Stark shift of thioanisole at 3 kV/cm

Treat thioanisole (SMILES CSc1ccccc1), with the dihedral C–C–S–C near 0°, as a rigid rotor with principal axes a, b and c, ignoring nuclear spin and any torsion or inversion (whose tunnelling can average away a component of a real dipole). Its calculated dipole (B3LYP/def2-SVPD) is 0.18 D along the a axis and 1.32 D along the b axis. With no angular momentum about the field, a state is a function of the field's direction n = (x, y, z) in the frame (a, b, c). In GHz, with its rounded rotational constants, a coupling of 0.5034 per D·kV/cm and L = −i n×∇ on the unit sphere,

H = 4.21 L_x² + 1.15 L_y² + 0.91 L_z² − 0.27x − 1.99y.

Bound its lowest eigenvalue E, and how well 3 kV/cm orients the dipole. All claims are about this model, not about experiment.

Bounds, including derived ones and any figure marked "at least", are rounded outwards (lower ones down, upper ones up), and the field term's minimum is rounded down. Gaps and percentages come from the printed bounds.

The field term alone gives E ≥ −2.00824. To use the kinetic energy, take Barta's bound E ≥ min Hψ/ψ with ψ = exp(k·n). The linear part of this local energy is (2.06k_x − 0.27)x + (5.12k_y − 1.99)y, when k_z = 0, and the rest is −4.21(n×k)_x² − 1.15(n×k)_y² − 0.91(n×k)_z². Cancelling the linear part, with k ≈ (0.131, 0.389, 0), proves E ≥ −0.656. The better choice k = (0.09, 0.32, 0) has

Hψ/ψ ≈ −0.0846x − 0.3516y − 0.0932x² + 0.0524xy − 0.0074y² − 0.4404z².

Add 0.441(x² + y² + z² − 1), which is zero, and complete the squares:

0.3478(x + 0.07535y − 0.1216)² + 0.4317(y − 0.3999)² + 0.000581z² − 0.5152.

Done in exact fractions, this gives E ≥ −0.516.

From above, k = (0.12, 0.37, 0) has |⟨n⟩| = coth 2|k| − 1/(2|k|) = 0.249421, with |k| = 0.388973, and energy (0.249421/0.388973)(1.03·0.12² + 2.56·0.37² − 0.27·0.12 − 1.99·0.37). Hence E ≤ −0.2586.

For a convergent ladder, keep the spherical harmonics up to J, and within the rest replace the field term by its minimum, about −2.00824. That lowers H and leaves only shell J + 1 coupled; higher shells lie above 0.91(J + 2)(J + 3) − 2.00824. At J = 0 the coupled levels solve E = −0.27²/[3(0.052 − E)] − 1.99²/[3(3.112 − E)], the rest of shell 1 lies at 3.352, and the bound is the least of all these.

J | lower | Ritz (upper) | gap/|E| | time
0 | −0.43 | 0 | 165% | 7 ms
1 | −0.2615 | −0.2560 | 2.1% | 8 ms
2 | −0.260302 | −0.260274 | 0.011% | 10 ms
3 | −0.26029810 | −0.26029803 | 2.7×10⁻⁵% | 9 ms
4 | −0.26029810 | −0.26029809 | 3.8×10⁻⁶% | 7 ms

So the exponentials miss E by 98% from below and 0.65% from above, and the ladder passes them at J = 0 and J = 2. Second-order perturbation theory, −(0.27²/2.06 + 1.99²/5.12)/3 = −0.26962, is too low by at least 0.0093. Harmonic libration about the field, with quanta 1.912 and 4.085, gives half their sum less 2.00824, or 0.9903, too high by at least 1.2. Taken alone, the dipole along a gives [−0.011748, −0.011747] and the dipole along b gives [−0.24984, −0.24983]; their sum is too low by at least 0.0012.

E is concave in the field, and its slope against the relative field is −√(0.27² + 1.99²)⟨cos⟩, for the angle between dipole and field. At 2.97 and 3.03 kV/cm it is at least −0.255287 and −0.265354, against at most −0.260298 midway. So (−0.255287 + 0.260298)/0.01 ≤ √(0.27² + 1.99²)⟨cos⟩ ≤ (−0.260298 + 0.265354)/0.01, and for thioanisole ⟨cos⟩ lies in [0.2495, 0.2518]. The last Ritz state has ⟨n⟩ = (0.077, 0.242, 0), uncertified, for a dipole along (0.134, 0.991, 0). The next eigenvalue of this H, 2.06 above E without a field, lies in [1.952013, 1.952014] by the last row's matrices, which is 2.21231 to 2.21232 above it.

Gaps and ratios use the printed bounds unless stated. Intermediate decimals and uncertified values are each rounded from full precision, but the libration estimate uses the printed ones. The comparisons with E use the table's best bounds, which are tighter than the worked exponentials'.